A renormalized lower bound for the spin-1 XXZ chain

Each site n ∈ ℤ has a spin Sₙ of length 1 (ħ = 1), and

H = Σₙ [SˣₙSˣₙ₊₁ + SʸₙSʸₙ₊₁ + 0.5 SᶻₙSᶻₙ₊₁].

Bound the ground-state energy per site, e, by consistent marginals that a matrix-product tensor compresses.

Bounds are rounded outwards (lower ones down, upper ones up). Gaps come from the printed numbers.

Turning every second spin by π about y makes the summand −SˣₙSˣₙ₊₁ + SʸₙSʸₙ₊₁ − 0.5 SᶻₙSᶻₙ₊₁, and all below is in that frame. Take the matrix-product state with A(+) = [[−4, −3], [−3, −1]], A(0) = [[6, 0], [0, −3]] and A(−) = [[−4, 3], [3, −1]]. On the entries 11, 12, 22 of a symmetric M, its transfer map M → ΣAMAᵀ is [[68, 0, 18], [0, 8, 0], [18, 0, 11]], with leading eigenvalue (79 + 3√505)/2 ≈ 73.21. Contracting with the fixed point [[0.776, 0], [0, 0.224]] (shown rounded) on both sides gives ⟨SˣₙSˣₙ₊₁⟩ = 0.7944, ⟨SʸₙSʸₙ₊₁⟩ = −0.2924 and ⟨SᶻₙSᶻₙ₊₁⟩ = 0.2281, so e ≤ −1.2008. Bond dimension χ = 48 gives e ≤ −1.2248. The best product state found has −1.0000, which puts the correlation energy at about 0.2248. Gaps to −1.2248, in brackets below, are fractions of that.

Minimizing the energy over density matrices of a window whose left and right marginals agree gives e ≥ −1.687 on 2 sites (206%), −1.334 on 3 (49%), −1.302 on 4 (34%) and −1.267 on 5 (19%), the last in 1 s.

Beyond four sites, keep only ω = (1⊗W⊗1)ρ(1⊗W⊗1)ᵀ, of side 9χ², where W sends the inner spins to the product of their matrices: ++ → [[25, 15], [15, 10]], +0 → [[−24, 9], [−18, 3]], +− → [[7, −9], [9, −8]], 0+ → [[−24, −18], [9, 3]], 00 → [[36, 0], [0, 9]], 0− → [[−24, 18], [−9, 3]], −+ → [[7, 9], [−9, −8]], −0 → [[−24, −9], [18, 3]], −− → [[25, −15], [−15, 10]], and so on. If R and L multiply in one more spin's matrix on the right and on the left, the next length's ω′ ⪰ 0 has tr_right ω′ = (1⊗R)ω(1⊗R)ᵀ and tr_left ω′ = (L⊗1)ω(L⊗1)ᵀ. The state is also averaged over the rotation by π about z and the rotation by π about x, which the four-site ρ must respect. The true state meets all these conditions whatever the tensor, so each entry below is a lower bound on e. A column ends when it stalls, closes the gap or grows costly.

sites | side of ρ | the tensor above | a χ = 3 tensor with energy −1.214
6 | 729 | −1.257 (14%), 0.2 s | −1.256 (14%), 2 s
8 | 6561 | −1.249 (11%), 0.3 s | −1.243 (8.1%), 3 s
12 | 3¹² | −1.246 (9.4%), 0.5 s | −1.236 (5.0%), 8 s
16 | 3¹⁶ | −1.246 (9.4%), 0.6 s | −1.2338 (4.0%), 13 s
24 | 3²⁴ | not run | −1.2331 (3.7%), 23 s

Compression leaves a gap of 0.0083 at best in this table, 5.1 times smaller than the 0.0422 of five full sites. A random χ = 2 tensor gives −1.271 (21%) on 12 sites. Altogether −1.2331 ≤ e ≤ −1.2248. The lower bound comes from the table's entry for 24 sites and χ = 3, and the upper from the state with χ = 48, by separate certificates that are not printed.

uncertified mean, in the turned frame | optimum on 24 sites, χ = 3 | a trial state of large χ
SˣₙSˣₙ₊₁ | 0.5646 | 0.5457
SʸₙSʸₙ₊₁ | −0.5307 | −0.5457
SᶻₙSᶻₙ₊₁ | 0.2756 | 0.2671